The vorticity at which a superconducting ring nucleates in a uniform field

The linearized Ginzburg–Landau operator H = (−i∇ − A)² + 4r² acts on the continuum ring 2/3 < r < 1, with ∂ψ/∂r = 0 at r = 2/3 and ∂ψ/∂r = 0 at r = 1. The field is B = 4, in the hole too, so A_φ = 2r. Which angular factor e^(imφ) has the lowest level E, and what is E?

Bounds are rounded outwards (lower ones down, upper ones up). Gaps come from the printed numbers.

The enclosed flux is Φ = 2r² quanta, and sector m has the potential (m − Φ)²/r² + 4r². Since 8/9 ≤ Φ ≤ 2, any m < 0 or m > 2 has a higher potential everywhere than the nearer of those two, and can't be lowest. Put r = 2/3 + (1/3)x and call the radial function f(x). For f > 0 obeying the boundary conditions, a sector's lowest level lies within the range of Hf/f (Barta). When its numerator and denominator are expanded in x^j(1 − x)^(n − j), with n the larger degree, Hf/f is a weighted mean of the ratios of their coefficients. Numerical solutions suggest separating the sectors at 3.5.

m = 1: Hf = [−(324 + 324x + 81x²)f″ − (162 + 81x)f′ + (65 + 112x + 156x² + 64x³ + 8x⁴)f]/(36 + 36x + 9x²), with f′(1) = 0 and f′(0) = 0.
  f = 35 − 3x² + 2x³, f′ = −6x + 6x²,
  Hf/f = (4219 + 2948x + 1377x² + 576x³ + 36x⁴ + 120x⁵ + 104x⁶ + 16x⁷)/(1260 + 1260x + 207x² − 36x³ + 45x⁴ + 18x⁵).
The ratios are 4219/1260 ≈ 3.35, 32481/10080 ≈ 3.22, 107664/34227 ≈ 3.15, 199346/63999 ≈ 3.11, 222735/71271 ≈ 3.13, 150273/47367 ≈ 3.17, 56862/17442 ≈ 3.26, 9396/2754 ≈ 3.41, all below 3.5.

m = 0: Hf = [−(162 + 81x)f″ − 81f′ + (64 + 96x + 48x² + 8x³)f]/(18 + 9x).
  f = 1, f′ = 0,
  Hf/f = (64 + 96x + 48x² + 8x³)/(18 + 9x).
The ratios are 64/18 ≈ 3.56, 288/63 ≈ 4.57, 432/72 ≈ 6.00, 216/27 ≈ 8.00, all above 3.5.

m = 2: Hf = [−(324 + 324x + 81x²)f″ − (162 + 81x)f′ + (164 − 32x + 120x² + 64x³ + 8x⁴)f]/(36 + 36x + 9x²).
  f = 264 + 14x² − 27x³ + 17x⁴ − 3x⁵, f′ = 28x − 81x² + 68x³ − 15x⁴,
  Hf/f = (34224 + 30432x + 28954x² − 25969x³ + 7282x⁴ + 2695x⁵ + 520x⁶ + 512x⁷ − 56x⁸ − 24x⁹)/(9504 + 9504x + 2880x² − 468x³ − 234x⁴ + 261x⁵ + 45x⁶ − 27x⁷).
The ratios are 34224/9504 ≈ 3.60, 338448/95040 ≈ 3.56, 1504474/421056 ≈ 3.57, 3903621/1084140 ≈ 3.60, 6475918/1787166 ≈ 3.62, 7105424/1955655 ≈ 3.63, 5157138/1420749 ≈ 3.63, 2393721/661050 ≈ 3.62, 648054/178875 ≈ 3.62, 78570/21465 ≈ 3.66, all above 3.5.

So the ground state has m = 1. Polynomials fitted to flatten Hf/f about the numerical energies, checked exactly, for it and for m = 2, which lies about 0.388 higher:
degree | E ≥ | E ≤ | m = 2 level ≥ | ≤ | E's gap/splitting | seconds
3 | 3.15 | 3.39 | 3.2 | 4.4 | 0.62 | 0.01
4 | 3.216 | 3.241 | 3.54 | 3.70 | 0.064 | 0.02
6 | 3.227736 | 3.227781 | 3.6146 | 3.6178 | 1.2e-4 | 0.02
8 | 3.2277553 | 3.2277605 | 3.616146 | 3.616225 | 1.3e-5 | 0.03
11 | 3.227757903 | 3.227757915 | 3.61618511 | 3.61618530 | 3.1e-8 | 0.04

The candidate sectors' lowest levels are about 5.760 (m = 0), 3.228 (m = 1) and 3.616 (m = 2). The commutator bound H ≥ B + 4r² would claim 52/9, which is false here: it omits a boundary term.

The lowest sector as B is scaled:
factor | m | lower | upper
0.3 | 0 | 3.1435 | 3.1436
0.55 | 1 | 3.0197 | 3.0198
0.85 | 1 | 3.0294 | 3.0295
1 | 1 | 3.2277 | 3.2278
1.1 | 2 | 3.4228 | 3.4229
So E is lower at factor 0.55 than at 0.3, although the field is stronger.